Proving the ground-state spin of a seven-site cluster with 11 bonds as a site energy varies

The seven sites have one orbital each, and the 11 bonds are 1–2–3–4–5, 1–4, 1–5, 1–7, 2–4, 2–5, 3–5 and 3–6. The Hamiltonian is H = −t Σ hᵢⱼ + U Σ nᵢ↑nᵢ↓ + V Σ (nᵢ − 1)(nⱼ − 1), where hᵢⱼ = Σσ (c†ᵢσ cⱼσ + h.c.) hops along a bond. Here t = −1, U = 8 and V = 1.5 on the bonds, so energies are in units of |t|.

Let H(λ) be this Hamiltonian with the energy of sites 2, 4 and 5 lowered by λ. E(S) is the finite model's lowest energy with six electrons and total spin S. Which spin is lowest at each point of 2 ≤ λ ≤ 6?

Lower bounds are rounded down, intervals where the spin is proved are rounded inwards, and those that contain a crossing outwards. Percentages come from the printed intervals.

Values on a grid prove nothing in between, but each E is a minimum of functions linear in λ, and so is concave. It therefore lies above the chord through any two lower bounds, between their points, and below the straight line ⟨H(λ)⟩ of any one trial state, whose slope is that state's occupation of the shifted sites, with a minus sign. The lower bounds below come from verified Cholesky factorizations (the numbers of multiplets are 490 for S = 0 and 588 for S = 1; 1.2 s in all), and the lines from the lowest state at each point, rounded upwards.

λ | E(0) ≥ | line above E(0) | E(1) ≥ | line above E(1) | other spins ≥
2 | −9.8609 | −3.9998 − 2.9304λ | −10.0424 | −4.5938 − 2.7242λ | −9.7870
3 | −12.8542 | −3.7013 − 3.0509λ | −12.8463 | −4.2077 − 2.8794λ | −12.6602
3.1 | −13.1599 | −3.6687 − 3.0616λ | −13.1627 | −3.3254 − 3.1732λ | −12.9549
3.5 | −14.3930 | −3.5302 − 3.1036λ | −14.4427 | −3.1446 − 3.2279λ | −14.1459
4 | −16.0438 | −2.4718 − 3.3929λ | −16.0760 | −2.8466 − 3.3073λ | −15.6610
4.35 | −17.2409 | −2.241 − 3.4482λ | −17.2445 | −2.5821 − 3.3706λ | −16.7382
4.5 | −17.7600 | −2.132 − 3.4728λ | −17.7522 | −2.4548 − 3.3994λ | −17.2040
5 | −19.5175 | −1.7289 − 3.5577λ | −19.4768 | −1.9798 − 3.4993λ | −18.8716
5.5 | −21.3290 | 1.1991 − 4.0959λ | −21.2909 | 1.1077 − 4.0724λ | −20.6495
6 | −23.3862 | 1.4222 − 4.1347λ | −23.3336 | 1.2646 − 4.0996λ | −22.4597

The lines above E(0) from λ = 5.5 and 6 meet at λ ≈ 5.750, at a height of −22.3523. The nearest rival chord, under E(1), is at −22.3123 there and clears both ends too, so S = 0 on that whole interval. Between λ = 4.35 and 4.5, the chord under E(0) minus the line −2.5821 − 3.3706λ above E(1) goes from 0.00331 to −0.0102, which gives S = 1 from 4.35 up to 4.386. Between λ = 3 and 2, the chord under E(1) minus the line −3.7013 − 3.0509λ above E(0) goes from 0.0077 to −0.2393, which gives S = 0 from 3 down to 2.969. The points were chosen one at a time, each near the middle of a long stretch that was still open. Using every interval's chords and the lines from its two ends, they decide this much:

point added | proved | share of the range left open
2 and 6 | S = 1 on (2, 2.27); S = 0 on (5.94, 6) | 92%
4 | S = 1 on (2, 2.49) and (3.86, 4.08); S = 0 on (5.9, 6) | 80%
5 | S = 1 on (2, 2.49) and (3.86, 4.19); S = 0 on (4.75, 5.13) and (5.82, 6) | 66%
3 | S = 1 on (2, 2.92) and (3.73, 4.19); S = 0 on (2.97, 3.04), (4.75, 5.13) and (5.82, 6) | 50%
3.5 | S = 1 on (2, 2.92) and (3.18, 4.19); S = 0 on (2.97, 3.05), (4.75, 5.13) and (5.82, 6) | 36%
5.5 | S = 1 on (2, 2.92) and (3.18, 4.19); S = 0 on (2.97, 3.05) and (4.75, 6) | 19%
4.5 | S = 1 on (2, 2.92) and (3.18, 4.26); S = 0 on (2.97, 3.05) and (4.44, 6) | 9.0%
4.35 | S = 1 on (2, 2.927) and (3.173, 4.386); S = 0 on (2.969, 3.054) and (4.411, 6) | 4.7%
3.1 | S = 1 on (2, 2.927) and (3.08, 4.386); S = 0 on (2.969, 3.07) and (4.411, 6) | 1.9%

The triplet and the singlet cross somewhere in 2.927 ≤ λ ≤ 2.969. At λ = 3 their lines' slopes are −2.8794 and −3.0509, so raising λ favours the singlet. The singlet and the triplet cross somewhere in 3.070 ≤ λ ≤ 3.080. At λ = 3.1 their lines' slopes are −3.0616 and −3.1732, so raising λ favours the triplet. The triplet and the singlet cross somewhere in 4.386 ≤ λ ≤ 4.411. At λ = 4.35 their lines' slopes are −3.3706 and −3.4482, so raising λ favours the singlet.